A sum of squares for eight Pauli strings on two qubits

Each site has a spin ½ with Pauli matrices X, Y, Z, and a string is a product of these. Enclose the lowest eigenvalue E₀ of
  (a) H = X₁ + Y₂ + X₁X₂ + Z₁X₂ + Y₁X₂ − X₁Z₂ − Y₁Z₂ − Y₁Y₂
  (b) H = −X₁ − Y₂ − X₁X₂ − Z₁X₂ − Y₁X₂ + X₁Z₂ + Y₁Z₂ + Y₁Y₂
  (c) H = −X₁ + Y₂ + 3X₁X₂ − 2Z₁X₂ − Y₁X₂ − 4X₁Z₂ + 4Y₁Z₂ + 2Y₁Y₂

Bounds are rounded outwards (lower ones down, upper ones up). Unless stated otherwise, percentages come from the rounded numbers as printed.

(a) Giving each term its own lowest eigenvalue, E₀ ≥ −8. The aim is to write the energy as a constant plus squares A†A, whose means cannot be negative. In A†A, two strings with real coefficients leave a cross term only if they commute, and a relative factor i reverses that. Take
  A₁ = 4 + 8Z₁X₂ + Y₁X₂ − 5Y₁Y₂ − Z₂ + 5iY₁ + 4iX₂ + 5iZ₁Z₂
    A₁†A₁ = 173 + 64Z₁X₂ + 48Y₁X₂ − 40Y₁Y₂ − 8Z₂ − 80X₁Z₂ + 80X₁X₂ + 88Y₂ − 40Y₁Z₂
  A₂ = 2 + 12Z₁X₂ − 5X₁Z₂ − 4iX₁ + 10iY₁X₂ − iZ₁Z₂ − iZ₁Y₂ + 5X₁Y₂
    A₂†A₂ = 316 + 48Z₁X₂ + 240X₁ + 96Y₁X₂ − 120Y₁Y₂ − 24Y₂ + 24Z₂ − 120Y₁Z₂
Let W = 3A₁†A₁ + A₂†A₂, and compare it with the energy term by term:
operator | coefficient in W | in 240H
X₁ | 240 | 240
Y₂ | 3·88 − 24 = 240 | 240
X₁X₂ | 3·80 = 240 | 240
Z₁X₂ | 3·64 + 48 = 240 | 240
Y₁X₂ | 3·48 + 96 = 240 | 240
X₁Z₂ | 3·(−80) = −240 | −240
Y₁Z₂ | 3·(−40) − 120 = −240 | −240
Y₁Y₂ | 3·(−40) − 120 = −240 | −240
Z₂ | 3·(−8) + 24 = 0 | 0
1 | 3·173 + 316 = 835 | 0
So 240H = W − 835. As ⟨W⟩ ≥ 0, E₀ ≥ −167/48 ≥ −3.4792.

For an upper bound, take the state (unnormalized, with Z = 1 on ↑):
  (4 + 2i)|↑↑⟩ + (4 − 5i)|↑↓⟩ + (−4 − 2i)|↓↑⟩ − 7|↓↓⟩ on sites 1 and 2, with ⟨X₁⟩ = −48/65, ⟨Y₂⟩ = −42/65, ⟨X₁X₂⟩ = −34/65, ⟨X₁Z₂⟩ = 8/65, ⟨Y₁X₂⟩ = −14/65, ⟨Y₁Y₂⟩ = 22/65, ⟨Y₁Z₂⟩ = 7/13, ⟨Z₁X₂⟩ = −22/65
This gives ⟨H⟩ = −48/65 − 42/65 − 34/65 − 22/65 − 14/65 − 8/65 − 7/13 − 22/65 = −45/13 ≤ −3.4615.

Hence −3.4792 ≤ E₀ ≤ −3.4615, a gap of 0.51% of the trial energy's depth below the spectrum's mean (at 0). Numerically (uncertified) E₀ ≈ −3.4686, so the lower bound has 60% of the slack. Of the unrounded lower bound's slack in the ground state, in shares rounded to add up, the squares in turn hold 24%, 76%.

(b) Term by term, E₀ ≥ −8. Take
  A₁ = 6 + (1 − 3i)Z₁X₂ + 11X₁Z₂ + 9Y₁Z₂ + 11Z₁ − 7Z₂ − 5iX₂ − 9iY₂ + 6iX₁X₂ − 2iX₁Y₂ + 6iZ₁Y₂ − 8iY₁Y₂ + 4Z₁Z₂
    A₁†A₁ = 680 − 144Z₁X₂ + 180X₁Z₂ + 168Y₁Z₂ − 2Z₁ − 8Z₂ + 8X₂ − 178Y₂ − 170X₁X₂ − 2Z₁Y₂ + 156Y₁Y₂ + 8Z₁Z₂ + 6Y₁ − 178X₁ − 182Y₁X₂
Let W = A₁†A₁:
operator | in W | in 180H
X₁ | −178 | −180
Y₂ | −178 | −180
X₁X₂ | −170 | −180
Z₁X₂ | −144 | −180
Y₁X₂ | −182 | −180
X₁Z₂ | 180 | 180
Y₁Z₂ | 168 | 180
Y₁Y₂ | 156 | 180
Z₁ | −2 | 0
Z₂ | −8 | 0
X₂ | 8 | 0
Z₁Y₂ | −2 | 0
Z₁Z₂ | 8 | 0
Y₁ | 6 | 0
1 | 680 | 0
So 180H = W − 680 − 2X₁ − 2Y₂ − 10X₁X₂ − 36Z₁X₂ + 2Y₁X₂ + 12Y₁Z₂ + 24Y₁Y₂ + 2Z₁ + 8Z₂ − 8X₂ + 2Z₁Y₂ − 8Z₁Z₂ − 6Y₁. As ⟨W⟩ ≥ 0 and no string's mean exceeds 1 in size, E₀ ≥ (−680 − 2 − 2 − 10 − 36 − 2 − 12 − 24 − 2 − 8 − 8 − 2 − 8 − 6)/180 = −401/90 ≥ −4.4556.

For an upper bound, take the state:
  (5 − 4i)|↑↑⟩ + (5 − i)|↑↓⟩ + (−2 − 2i)|↓↑⟩ + 7|↓↓⟩ on sites 1 and 2, with ⟨X₁⟩ = 33/62, ⟨Y₂⟩ = 29/62, ⟨X₁X₂⟩ = 27/62, ⟨X₁Z₂⟩ = −37/62, ⟨Y₁X₂⟩ = 8/31, ⟨Y₁Y₂⟩ = −43/62, ⟨Y₁Z₂⟩ = −25/62, ⟨Z₁X₂⟩ = 43/62
This gives ⟨H⟩ = −33/62 − 29/62 − 27/62 − 43/62 − 8/31 − 37/62 − 25/62 − 43/62 = −253/62 ≤ −4.0806.

Hence −4.4556 ≤ E₀ ≤ −4.0806, a gap of 9.2% of the trial energy's depth below the spectrum's mean (at 0). Numerically E₀ ≈ −4.0940, so the lower bound has 96% of the slack.

(c) Term by term, E₀ ≥ −18. Take
  A₁ = (3 + 10i)Z₁X₂ + 2Y₁X₂ − 4iX₁ + 3iY₁ + 4iX₁Z₂ + 4iZ₁Z₂ − 8iX₁Y₂ − 8iY₁Y₂
    A₁†A₁ = 298 − 40X₁ − 40Y₁X₂ + 82X₁X₂ + 80Y₁Y₂ + 40Y₂ + 160Y₁Z₂ − 160X₁Z₂ − 80Z₁X₂
Let W = A₁†A₁:
operator | in W | in 40H
X₁ | −40 | −40
Y₂ | 40 | 40
X₁X₂ | 82 | 120
Z₁X₂ | −80 | −80
Y₁X₂ | −40 | −40
X₁Z₂ | −160 | −160
Y₁Z₂ | 160 | 160
Y₁Y₂ | 80 | 80
1 | 298 | 0
So 40H = W − 298 + 38X₁X₂. Thus E₀ ≥ (−298 − 38)/40 = −42/5 = −8.4.

For an upper bound, take the state:
  (2 + 3i)|↑↑⟩ + (−3 + 2i)|↑↓⟩ + 5|↓↑⟩ + (−2 − 3i)|↓↓⟩ on sites 1 and 2, with ⟨X₁⟩ = ⟨X₁Z₂⟩ = ⟨Z₁X₂⟩ = 5/16, ⟨Y₂⟩ = ⟨Y₁Y₂⟩ = −1/16, ⟨X₁X₂⟩ = ⟨Y₁Z₂⟩ = −7/8, ⟨Y₁X₂⟩ = −5/16
This gives ⟨H⟩ = −5/16 − 1/16 + 3·(−7/8) − 2·(5/16) + 5/16 − 4·(5/16) + 4·(−7/8) + 2·(−1/16) = −131/16 = −8.1875.

Hence −8.4 ≤ E₀ ≤ −8.1875, a gap of 2.6% of the trial energy's depth below the spectrum's mean (at 0). Numerically E₀ ≈ −8.2097, so the lower bound has 90% of the slack.